Completing the square for Li₂H₅¹⁰⁺ as a pentagonal bipyramid

Nuclei 1–5 (charge 1) are at height z = 0, 0.425 from the z axis, at azimuths 0°, 72°, …, 288°; nucleus 6 (charge 3) is at (0,0,0.4); nucleus 7 (charge 3) is at (0,0,−0.4). They are held fixed. An electron in ℝ³, at distances r₁, …, r₇ from them, has H = −½Δ − 1/r₁ − … − 1/r₅ − 3/r₆ − 3/r₇ in atomic units. We bound its ground energy E from below by an inequality that holds point by point.

Bounds are rounded outwards (lower ones down, upper ones up). Gaps, and the percentages of them closed, come from the printed numbers.

For any real vector field F, ‖∇ψ + Fψ‖² ≥ 0 shows that E is at least the infimum of W = V + ½div F − ½|F|², V being H's potential. With unit vectors uᵢ pointing away from the nuclei, div uᵢ = 2/rᵢ. So F = u₁ + u₂ + u₃ + u₄ + u₅ + 3u₆ + 3u₇ cancels V exactly, but reaches |F| = 11 far away and proves only E ≥ −60.5.

The point group D₅h makes the sites within {1–5} and {6,7} equivalent. The distances are
site | to 1 | to 2 | to 3 | to 4 | to 5 | to 6 | to 7
1 | 0 | 0.4996 | 0.808 | 0.808 | 0.4996 | 0.584 | 0.584
6 | 0.584 | 0.584 | 0.584 | 0.584 | 0.584 | 0 | 0.8

Keep those cusps but let F = Σ fᵢuᵢ weaken with tᵢ = rᵢ/(rᵢ + 0.5). Then V + ½div F = Σ [(fᵢ − Zᵢ)/rᵢ + ½uᵢ·∇fᵢ], Zᵢ being the charges. Tuning the coefficients, and then searching among round ones nearby, gives
f₁ = 1 − 2.6t₁ − 3.5t₁² − 0.2t₁(t₂+t₅) + 0.6t₁(t₃+t₄) + 1.6t₁(t₆+t₇),
f₆ = 3 − 1.7t₆ − 2.3t₆² + 1.4t₆(t₁+t₂+t₃+t₄+t₅) − 0.2t₆t₇,
and the others by symmetry. Far away every t is 1, so Σ fᵢ = 5×(−1.1) + 2×5.8 = 6.1 and W = −18.605. At some nearer points, in floating point, with W from the two rounded columns before it:
point | all tᵢ | all fᵢ | V + ½div F | ½F² | W
centroid | 0.46 0.46 0.46 0.46 0.46 0.44 0.44 | −0.11 −0.11 −0.11 −0.11 −0.11 3.18 3.18 | −19.115 | 0.000 | −19.115
midway 1–2 | 0.33 0.33 0.56 0.61 0.56 0.51 0.51 | 0.47 0.47 −0.42 −0.76 −0.42 3.18 3.18 | −14.998 | 3.787 | −18.785
midway 1–6 | 0.37 0.48 0.56 0.56 0.48 0.37 0.56 | 0.29 −0.12 −0.56 −0.56 −0.12 3.28 3.21 | −16.069 | 2.612 | −18.681
midway 1–3 | 0.45 0.37 0.45 0.52 0.52 0.46 0.46 | −0.03 0.26 −0.03 −0.37 −0.37 3.17 3.17 | −18.521 | 0.556 | −19.077
0.5 beyond 1, seen from the centroid | 0.50 0.64 0.72 0.72 0.64 0.67 0.67 | 0.20 −0.36 −0.86 −0.86 −0.36 3.76 3.76 | −6.519 | 11.417 | −17.936
At a nucleus W stays finite, but can depend on the direction of approach: −16.45 ± 1.12 at 1 and −17.44 ± 0.66 at 6. The lowest value that a search finds is −19.121, at the distances 0.32, 0.78, 0.97, 0.78, 0.32, 0.67, 0.67 from the nuclei. Points prove nothing between them, so interval arithmetic covers space, up to symmetry, with about 70000 boxes, and proves W ≥ −19.13 in all of them and beyond. Hence E ≥ −19.13.

W is concave in the coefficients, so tuning them is a convex problem. The proved floors below come from unrounded coefficients, tuned with a penalty on their size and a margin far away to spare boxes; the last column is the optimum without those, on sample points and uncertified. If ten million boxes give no proof, the penalty is raised, and the table counts only the last try. Gaps are measured from the top of −18.7046 ≤ E ≤ −18.7001, which 20 Sturmian shells give in 1.9 s.
terms in fᵢ | coefficients | E ≥ | gap/(−E) | boxes | time | optimum
tᵢ | 2 | −26.3 | 41% | 1000 | 0.2 s | −26.2
up to tᵢ² | 4 | −24.4 | 30% | 3000 | 0.2 s | −24.1
up to tᵢ⁴ | 8 | −20.5 | 9.6% | 2000000 | 2.9 s | −20.4
up to tᵢ², tᵢtⱼ | 9 | −19.13 | 2.3% | 90000 | 1.2 s | −19.08
up to tᵢ³, tᵢtⱼ | 11 | −18.81 | 0.59% | 2000000 | 10 s | −18.81
up to tᵢ⁴, tᵢtⱼ, tᵢ²tⱼ, tᵢtⱼ² | 23 | −18.774 | 0.40% | 2000000 | 10 s | −18.719

From the optimum −24.1, two more powers of tᵢ close 69% of the gap, and the products tᵢtⱼ instead close 93%. In the second row, 58% of the optimum's Lagrange multipliers sit within 0.025 of {1–5}, where W swings over −20.66 ± 3.45 with the direction. With the products that swing is ± 1.15. Leaving out one product and its symmetric partners lowers the optimum −19.08 to −19.19 for t₁t₆ (0.584 apart), but widens the fourth row's optimal gap by under a fifth for t₁t₂ (0.4996 apart), t₁t₃ (0.808 apart) or t₆t₇ (0.8 apart).